Torsional levels of benzoyl chloride

Let φ be the O–C–C–C dihedral angle of benzoyl chloride (SMILES O=C(Cl)c1ccccc1). In cm⁻¹, on 2π-periodic functions,

H = −F d²/dφ² + V, F = 0.389, V = 843 − 962 cos 2φ + 119 cos 4φ.

V was fitted to MP2/def2-TZVP energies along a relaxed scan (rms error 7 cm⁻¹), and F to the inverse reduced moment of inertia; the rounded numbers define H. Let E₀ < E₁ < … be the levels whose states are even in φ and have period π. Bound the ground level E₀ and the spacings above it, and find what they prove about the shape of benzoyl chloride. All claims are about this model, not about experiment.

Bounds, including derived ones, the tabulated min U and any figure marked "at least" or "at most", are rounded outwards (lower ones down, upper ones up). Percentages come from the printed numbers.

Between 0° and 90°, V peaks at 90° (1924.0). The well at 0° has V = 0.000 and V″ = 1944.00, so its harmonic quantum is √(2·0.389·1944.00) = 38.890 and its harmonic ground level 19.445.

For any S(φ), Barta's inequality with exp S gives E₀ ≥ min U, where U = V − 0.389(S″ + S′²). A cosine series S makes U a polynomial in cos 2φ, whose minimum is checked by Sturm's theorem.

S = 12.5 cos 2φ gives U ≈ 721.438 − 942.550 cos 2φ + 240.563 cos 4φ, with the minimum 19.248 at 6°.

S = 18.7351 cos 2φ − 1.53216 cos 4φ gives a U with the minima 19.61565 at 0° and 19.61575 at 10°.

S = 20.77823 cos 2φ − 2.352967 cos 4φ + 0.138185 cos 6φ gives a U with the minima 19.621129 at 4° and 19.621143 at 13°.

cosines in S | best min U found | distance to the upper bound 19.621335, relative to the zero-point energy 19.6 | time
1 | 19.24 | 1.9% | 90 ms
2 | 19.6156 | 0.029% | 100 ms
3 | 19.62112 | 0.0011% | 200 ms

Excited levels need another argument. Keep cos mφ for even m ≤ M. Within the omitted waves H ≥ 0.389m², and only the first 2 of them couple back, so a finite matrix bounds every level from below. That floor passes E₁ only from m ≈ √(99.37/0.389) = 16.0. The upper ends are Ritz values, and the results after this table use M = 40.

M | E₀ | E₁ | time
10 | [−196, 25] | [28, 189] | 6 ms
20 | [−69, 20] | [19, 101] | 8 ms
30 | [19.621333, 19.621335] | [99.3716, 99.3751] | 10 ms
40 | [19.621334, 19.621335] | [99.374812, 99.374813] | 40 ms

In this table Barta's bound with 3 cosines is passed at M = 30. The lowest harmonic level, 19.445, is too low by at least 0.17.

With E₁ in [99.374812, 99.374813], the spacing E₁ − E₀ is 79.753 to 79.754. The same truncation works in the other sectors, where the bounds are subtracted before rounding. Among sin mφ with even m, the lowest level is 39.570 to 39.571 above E₀. Among cos mφ with odd m, the lowest level is at most 8×10⁻¹⁰ above E₀. Among sin mφ with odd m, the lowest level is 39.570 to 39.571 above E₀. E₀ is about 1904.4 below the lowest peak, at 90°.

Gaps and ratios use the printed bounds unless stated. Intermediate decimals and uncertified values are each rounded from full precision.